Heat-bath dynamics of a lattice gas with excluded distances

Each site of an infinite chain is empty (0) or holds a particle (1). There may be no pair of particles at distance 3. A configuration's weight has a factor 1/3 for each particle, 1/2 for each pair of particles at distance 1 and 2 for each pair of particles at distance 2. At rate 1 each site is redrawn given all the others. Bound the generator's gap Δ in equilibrium.

All bounds are rounded outwards (lower ones down, upper ones up). The percentage width comes from the printed bounds, as does the percentage after “at least”, which is rounded down.

Minus the generator is H = Σhᵢ, with projectors hᵢ = 1 − (conditional average over site i). In each context, with a dot for that site, the odds of 0:1 are
3:1 in 000·000 000·110 011·000
3:2 in 000·010 010·000
6:1 in 000·100 001·000
12:1 in 001·100
3:4 in 010·010
Elsewhere its value is forced.
The moves connect all fillings of 4 or more sites, so only constants are invariant.

Path coupling gives Δ ≥ κ if a one-site difference between two copies always heals faster, by κ, than it spreads. It spreads to a neighbour at the difference of that neighbour's two flip rates. The worst contexts, one for each net rate:
context | healing rate | spreading rates at offsets −3,−2,−1,1,2,3 | net
000001·100000 | 1 | 2/5, 0, 3/20, 3/20, 0, 2/5 | −1/10
000001·000010 | 1 | 2/5, 3/28, 3/28, 3/20, 0, 2/5 | −23/140
010000·100010 | 1 | 2/5, 0, 3/20, 3/28, 0, 4/7 | −8/35
000001·100010 | 1 | 2/5, 0, 3/20, 3/20, 0, 4/7 | −19/70
010001·100010 | 1 | 4/7, 0, 3/20, 3/20, 0, 4/7 | −31/70
So it fails.

On 2 free sites (in parentheses) between fixed ones, the nonzero blocks of H are
000(00,01,10,11)000: [[14,−7,−7,0], [−21,25,0,−4], [−21,0,25,−4], [0,−24,−24,48]]/28, eigenvalues 0, 25/28, 31/28, 2
000(00,10)001 (and 17 more with this spectrum): [[1,−1], [−3,3]]/4, eigenvalues 0, 1
000(00,01,10,11)100 (and 1 more with this spectrum): [[988,−260,−728,0], [−1560,2015,0,−455], [−1092,0,1232,−140], [0,−1365,−1680,3045]]/1820, characteristic polynomial x(x − 2)(910x² − 1820x + 901), eigenvalues 0, 0.901, 1.10, 2

On 3 free sites, the slowest blocks of H are
000(000,001,010,011,100,101,110,111)000: [[1365,−455,−455,0,−455,0,0,0], [−1365,2353,0,−260,0,−728,0,0], [−1365,0,1885,−260,0,0,−260,0], [0,−1560,−1560,3575,0,0,0,−455], [−1365,0,0,0,2353,−728,−260,0], [0,−1092,0,0,−1092,2324,0,−140], [0,0,−1560,0,−1560,0,3575,−455], [0,0,0,−1365,0,−1680,−1365,4410]]/1820, eigenvalues 0, 0.764, 1.09, 1.14, 1.79, …
000(000,010,100,110)001 (and 1 more with this spectrum): [[14,−7,−7,0], [−21,25,0,−4], [−21,0,25,−4], [0,−24,−24,48]]/28, eigenvalues 0, 25/28, 31/28, 2
000(000,001,100,101)010 (and 1 more with this spectrum): [[91,−56,−35,0], [−84,140,0,−56], [−105,0,185,−80], [0,−84,−60,144]]/140, characteristic polynomial x(x − 2)(350x² − 700x + 341), eigenvalues 0, (70 − 3√14)/70, (70 + 3√14)/70, 2
010(000,001,100,101)010: [[28,−14,−14,0], [−21,41,0,−20], [−21,0,41,−20], [0,−15,−15,30]]/35, eigenvalues 0, 29/35, 41/35, 2

A short certificate, checked exactly, is M = 0.6{h₁,h₂} − 0.1{h₂,h₃} + 0.5{h₃,h₄} + 0.5{h₁,h₃} + 0.5{h₂,h₄} + {h₁,h₄} + ΣᵢΣ_P aᵢ(P) Pᵢ ≥ 0, where h = ΣP, with one projector P for each context:
context | a₁, a₂, a₃, a₄ | 1 − Σa
000·000 | 0.4, 0.05, 0.05, 0.4 | 0.1
000·010 | 0.2, 0.24, 0.02, 0.44 | 0.1
000·100 | 0.4, 0.2, 0, 0.3 | 0.1
000·110 | 0.8, −0.2, 0, 0.3 | 0.1
001·000 | 0.3, 0, 0.2, 0.4 | 0.1
001·100 | 0.3, 0.2, 0.2, 0.2 | 0.1
010·000 | 0.4, 0.02, 0.2, 0.28 | 0.1
010·010 | 0.2, 0.2, 0.25, 0.25 | 0.1
011·000 | 0.3, 0, −0.2, 0.8 | 0.1
The anticommutators have total weight 1 at each distance up to 3, as in H², and farther terms commute and have products ≥ 0. So the translates of M add up to at most H² − 0.1H, and Δ ≥ 0.1.

The transfer matrix on 000, 001, 010, 011, 100, 101, 110, 111 is [[6,2,0,0,0,0,0,0], [0,0,6,1,0,0,0,0], [0,0,0,0,6,4,0,0], [0,0,0,0,0,0,6,2], [6,0,0,0,0,0,0,0], [0,0,6,0,0,0,0,0], [0,0,0,0,6,0,0,0], [0,0,0,0,0,0,6,0]]/6. From 162x⁸ − 162x⁷ − 108x⁶ + 108x⁵ − 54x⁴ − 9x³ − 3x² + 6x + 2 = 0 its top eigenvalue is 1.287, with left vector (1, 0.2590, 0.3367, 0.03354, 0.2871, 0.1744, 0.03280, 0.008685) and right (1, 0.8613, 1.010, 0.5905, 0.7769, 0.7848, 0.6036, 0.4690). Unrounded, these give P(0000) = 0.3950, P(0001) = 0.1134, P(0010) = 0.1033, P(0011) = 0.0101, P(0100) = 0.1033, P(0101) = 0.0696, P(0110) = 0.0080, P(0111) = 0.0021, P(1000) = 0.1134, P(1010) = 0.0696, P(1100) = 0.0101, P(1110) = 0.0021.

Upper bounds. A test function Σₓe^(ikx)uₓ gives Δ ≤ f/S, its Dirichlet form over its variance, per site. Below, [w] is 1 where the string w occurs and 0 elsewhere. For u = [0] at k = π, f sums probability × rate × |change|² over one direction of each move that contributes: (1→0)11 0.00207 × 3/4 × 1; 0(1→0)10 0.00800 × 6/7 × 1; 00(1→0)00 0.0618 × 3/4 × 1; 00(1→0)01 0.0416 × 3/5 × 1; 10(1→0)00 0.0416 × 3/5 × 1; 10(1→0)01 0.0280 × 3/7 × 1; 1(1→0)1 0.00207 × 12/13 × 1; 01(1→0)0 0.00800 × 6/7 × 1; 11(1→0) 0.00207 × 3/4 × 1. S is the Fourier sum of the covariances at all distances, and both come from unrounded values. The best few distinct bounds from each length of string, with k the best multiple of π/2 or π/3 for each u:
u | mean | covariance at distance 0, 1, … | k | S | f | Δ ≤
[0] | 0.805 | 0.157, −0.0259, 0.0336 | π | 0.484 | 0.127 | 0.263
[00] | 0.622 | 0.235, 0.122, 0.00833 | π/3 | 0.4081 | 0.3415 | 0.837
[01] | 0.183 | 0.150, −0.0335, 0.0361 | π | 0.492 | 0.144 | 0.293
[000] | 0.508 | 0.250, 0.137, 0.0484 | π | 0.133 | 0.0751 | 0.565
[010] | 0.173 | 0.143, −0.0299, 0.0397 | π | 0.4801 | 0.1296 | 0.270
[0101] | 0.0696 | 0.0648, −0.00484, 0.0232, −0.00484 | π | 0.1753 | 0.09983 | 0.570
Optimizing u on 4, 5, 6, 7, 9 sites (4, 6, 9, 18, 50 parameters, 0.09 s) gives Δ ≤ 0.261, 0.259, 0.259, 0.2560, 0.2559 at k = π.

Lower bounds. Let εₘ be the least nonzero level of m consecutive terms with the worst fixed boundary. Terms more than 3 apart commute, so their products are ≥ 0, and ‖h‖ ≤ 1. Squaring the block and adding its translates, as Knabe did, then gives Δ ≥ (mεₘ − 3²)/(m − 3), which no length below makes positive. More flexibly, a semidefinite program makes Σᵢⱼhᵢhⱼ/(m − |i − j|) − γΣhᵢ/m + Y⊗1 − 1⊗Y ≥ 0 on the block, where Y acts on the excited states of m − 1 terms, within each class of strings that they connect. Over all translates Y cancels and only distant products are missing, so H² ≥ γH and Δ ≥ γ.
m | largest matrix | εₘ ≥ | that boundary | unknowns in Y | γ | seconds
4 | 12 | 0.5960 | 000…000 | 109 | 0.150 | 0.2
5 | 18 | 0.5225 | 000…000 | 341 | 0.162 | 0.4
6 | 27 | 0.4592 | 000…000 | 974 | 0.169 | 0.6
7 | 45 | 0.4215 | 000…000 | 2660 | 0.244 | 5
8 | 75 | 0.3916 | 000…000 | 7198 | 0.2476 | 72
9 | 125 | 0.3717 | 000…000 | – | not run | 0.1

What mattered at m = 6. Each version of that inequality is limited by a worst block state (uncertified), whose products at distance 0, 1, … add up to about the best γ, in units of its energy. With Y = 0 it has 24, ≈0, 26, 26, ≈0, 24% of its energy on successive terms, whereas Y forces equal shares.
version | % of its energy in the leading contexts | products by distance | γ
Y = 0 | 000·010: 31, 010·000: 31, 000·000: 25, 010·010: 9, the rest: 4 | 1.0000, −0.0381, −0.1855, −0.6788, ≈0, ≈0 | 0.0976
no products beyond distance 3 | 000·000: 44, 000·010: 18, 010·000: 18, 000·100: 6, the rest: 14 | 1.000, −0.121, −0.213, −0.497 | 0.169
full | 000·000: 44, 000·010: 18, 010·000: 18, 000·100: 6, the rest: 14 | 1.000, −0.121, −0.213, −0.497, ≈0, ≈0 | 0.169

So 0.2476 ≤ Δ ≤ 0.2559, a width of 3.2% of the upper bound. The level ε₉ exceeds Δ by at least 45%.